Lowest energy at 2 flux quanta per cell in a rectangular lattice with plane group pm

A spinless charge in the infinite plane has H = (−i∇ − A)² + V, with

V = 0.1 C₁ − 0.05 C₂ + 0.1 C₃
C₁ = cos x
C₂ = cos y
C₃ = cos x sin y

The coordinates are the phases bᵢ·r of the cell's reciprocal basis, so ∇² = ∂x² + 2∂y², with energies in units of ħ²b₁²/2m. Reciprocal vectors G = (h, j) have integer entries, and |G|² = h² + 2j². Lengths are in units of 1/b₁. The field B = curl A is uniform, and B times the cell's area is 2π × 2. Bound the bottom E₀ of the spectrum.

Bounds are rounded outwards (lower ones down, upper ones up) unless marked ≈, and the factors exp(−X/2) and √(1 − exp(−X)) below are rounded up. Percentages come from the printed numbers.

The cell's area is 4π²/√2, so B ≈ 0.45015816, and without V the Landau levels are (2n + 1)B. Term by term V ≥ −(0.1×1 + 0.05×1 + 0.1×1) = −0.25, and subdividing the cell proves V ≥ v = −0.212. Hence E₀ ≥ B + v ≥ 0.2381. By the diamagnetic inequality, E₀ is also at least its value with no field, which plane waves put above −0.0065. To mix the two, let K = (−i∇ − A)² ≥ B and write H = 0.9K + (0.1K + V). The bracket is at least the bottom of −0.1∇² + V, which plane waves put above −0.0553. So E₀ ≥ 0.9B − 0.0553 ≥ 0.3498, better than either.

Let P project on the lowest Landau level. It turns a wave exp(iG·r) into exp(−X/2) times a unitary, with X = |G|²/2B. These are the waves of V and V²:

wave | G² | sum of coefficients' sizes ≤ | X | exp(−X/2) ≤
C₁ | 1 | 1 | 1.1107 | 0.574
C₂ | 2 | 1 | 2.22 | 0.330
C₃ | 3 | 1 | 3.3322 | 0.189
C₄ = sin y | 2 | 1 | 2.22 | 0.330
C₅ = cos x cos y | 3 | 1 | 3.3322 | 0.189
C₆ = cos 2x | 4 | 1 | 4.44 | 0.109
C₇ = cos 2x sin y | 6 | 1 | 6.66 | 0.036
C₈ = cos 2y | 8 | 1 | 8.89 | 0.012
C₉ = cos x sin 2y | 9 | 1 | 10.0 | 0.007
C₁₀ = cos 2x cos 2y | 12 | 1 | 13.3 | 0.002

So ‖PVP‖ ≤ 0.1×0.574 + 0.05×0.33 + 0.1×0.189 = 0.0928. Each wave leaks out of the level with amplitude √(1 − exp(−X)), so the squared coupling to higher levels is at most (0.1×0.819 + 0.05×0.945 + 0.1×0.982)² ≤ 0.0517. It's also at most ‖PV²P‖, and
V² = 0.00875 + 0.01 C₄ − 0.01 C₅ + 0.0075 C₆ + 0.01 C₇ − 0.00125 C₈ − 0.005 C₉ − 0.0025 C₁₀
makes that at most 0.00875 + 0.01×0.33 + 0.01×0.189 + 0.0075×0.109 + 0.01×0.036 + 0.00125×0.012 + 0.005×0.007 + 0.0025×0.002 ≤ 0.0152. The two blocks of H are at least B − 0.0928 ≥ 0.35735 and 3B + v ≥ 1.13847. The 2×2 matrix with that diagonal and squared coupling 0.0152 gives E₀ ≥ 0.3383, which is no improvement. From above, the level's Gaussian state damps each wave by exp(−X). Centred at (1, 1/6)π, where C₁ ≈ −1.00, C₂ ≈ 0.87 and C₃ ≈ −0.50, it gives E₀ ≤ 0.4108.

The unitaries for (1, 0) and (0, 1) commute up to exp(±2πi × 1/2), so they reduce to 2×2 clock and shift matrices, times phases exp(iθ₁) and exp(iθ₂). Now let P keep N levels. At each θ, Ritz's method gives an upper bound. Any E < (2N + 1)B + v is a lower one if no eigenvalue falls below it on subtracting [PV²P − (PVP)²]/[(2N + 1)B + v − E] (Schur). The best state's energy is stationary in θ, so a grid of half-spacing δ misses it by at most ½Σ|V(G)|(|h| + |j|)²δ² ≈ 0.275δ², an allowance that the lower bounds include.

N | (2N + 1)B + v | E₀ ≥ | E₀ ≤ | width/(B − E₀) | allowance for θ | time
1 | 1.14 | 0.3821 | 0.3905 | 13% | 0.00023 | 0.4 s
2 | 2.04 | 0.3865 | 0.3900 | 5.6% | 2.6×10⁻⁵ | 0.7 s
4 | 3.84 | 0.38750 | 0.38778 | 0.45% | 2.9×10⁻⁶ | 0.9 s
8 | 7.44 | 0.3875623 | 0.3875684 | 0.0097% | 2.9×10⁻⁶ | 1.1 s
32 | 29.05 | 0.3875627 | 0.3875657 | 0.0048% | 2.9×10⁻⁶ | 4.0 s

So 0.3875627 ≤ E₀ ≤ 0.3875657, and the lattice lowers the energy by between 0.0625924 and 0.0625955. The lowest level's upper bound alone finds 95% of the proved 0.0625924. At other fields:

flux quanta | B | E₀ | B − E₀
0 | 0 | [−0.0065, −0.0064] | [0.0064, 0.0065]
1 | 0.22508 | [0.1819, 0.1821] | [0.0429, 0.0432]
2 | 0.45015816 | [0.3875627, 0.3875657] | [0.0625924, 0.0625955]
4 | 0.90032 | [0.8111, 0.8112] | [0.0891, 0.0893]